Four polarized electrons on a sphere around a monopole

Four polarized electrons move on a continuous sphere of radius R = 1.5 bohr, pierced evenly by six flux quanta (all Landau levels, no Zeeman term). In units of R and ħ²/mR², and with kinetic momenta π, H = Σ½πᵢ² + ΣV over six pairs, with V = 1.5/r along the chord r. E is the lowest level with L = 2.

Bounds are rounded outwards (lower ones down, upper ones up). Gaps come from the printed numbers.

Shells l = 3, 4, 5, 6, … have energies 1.5, 5.5, 10.5, 16.5, … This symmetry first occurs in the configuration (3)⁴, and has 1, 4, 8, 3, 5, 13, 2, … multiplets at kinetic energies 6, 10, 14, 15, 18, 19, 21, … So r ≤ 2 gives E ≥ 6 + 6 × 0.75 = 10.5.

In Legendre polynomials 1/r = ΣPₖ and r = 4/3 − (4/5)P₁ − (4/21)P₂ − (4/45)P₃ − (4/77)P₄ − … By exchange symmetry and angular momentum J, that state and the first of some other symmetries have these numbers of pairs.
pair | J | ⟨1/r⟩ = ⟨P₀⟩ + ⟨P₁⟩ + … | ⟨r⟩ | L = 2 | L = 3 | L = 0 | L = 4
(3)², antisymmetric | 1 | 1 − 11/16 + 5/16 − 1/12 + 1/132 + … = 315/572 | 119/65 | 12/7 | 9/14 | 3/7 | 17/14
(3)², antisymmetric | 3 | 1 − 3/8 − 5/72 + 1/12 − 1/132 + … = 1615/2574 | 1.6397 | 5/3 | 3 | 4 | 5/3
(3)², antisymmetric | 5 | 1 + 3/16 − 25/144 − 1/12 − 17/1452 + … ≈ 0.91833 | 1.2244 | 55/21 | 33/14 | 11/7 | 131/42
For L = 2, first order is 6 + 1.5 × (0.9441 + 1.0457 + 2.4052), so E ≤ 12.593. Bazley's V ≥ Π(ΠV⁻¹Π)⁻¹Π, with Π projecting on this configuration, puts 1/⟨r⟩ for ⟨1/r⟩, giving 6 + 1.5 × (0.9364 + 1.0164 + 2.1390) ≈ 12.138, but the untouched levels start at 10, so only that much is proved.

Projecting V + c on all products under a kinetic cut leaves the others above cut − 6c. For example 1/(V + 3.2) ≈ 0.223 − 0.0489P₁ − 0.0317P₂ − 0.0223P₃ − … Against Rayleigh–Ritz there, relative to the Coulomb shift 6.53:
cut | multiplets | c | lower | upper | gap | time
14 | 5 | 0.2 | 12.387 | 12.572 | 2.8% | 30 ms
19 | 21 | 1 | 12.481 | 12.542 | 0.93% | 80 ms
25 | 61 | 2 | 12.510 | 12.532 | 0.34% | 0.29 s
32 | 123 | 3.2 | 12.518 | 12.530 | 0.18% | 1.3 s
At the last cut c = 0 would give 12.508. Altogether 12.518 ≤ E ≤ 12.530. In the trial state's main configurations, the projected (and trial) state has weight 0.992 (0.991) in (3)⁴, 0.004 (0.005) in (3)³(4) and 0.002 (0.002) in (3)²(4)², and its pairs average P₁ ≈ −0.230 (−0.230), P₂ ≈ −0.015 (−0.016) and P₃ ≈ −0.039 (−0.039).

The same method encloses those other symmetries' lowest levels.
symmetry | first in | first order | lowest level | against E
L = 3 | (3)⁴ | 6 + 1.5 × (0.3540 + 1.8823 + 2.1646) ≈ 12.601 | [12.499, 12.515] | 0.003 to 0.031 below
L = 0 | (3)⁴ | 6 + 1.5 × (0.2360 + 2.5097 + 1.4431) ≈ 12.283 | [12.2166, 12.2261] | 0.2919 to 0.3134 below
L = 4 | (3)⁴ | 6 + 1.5 × (0.6687 + 1.0457 + 2.8643) ≈ 12.868 | [12.733, 12.753] | 0.203 to 0.235 above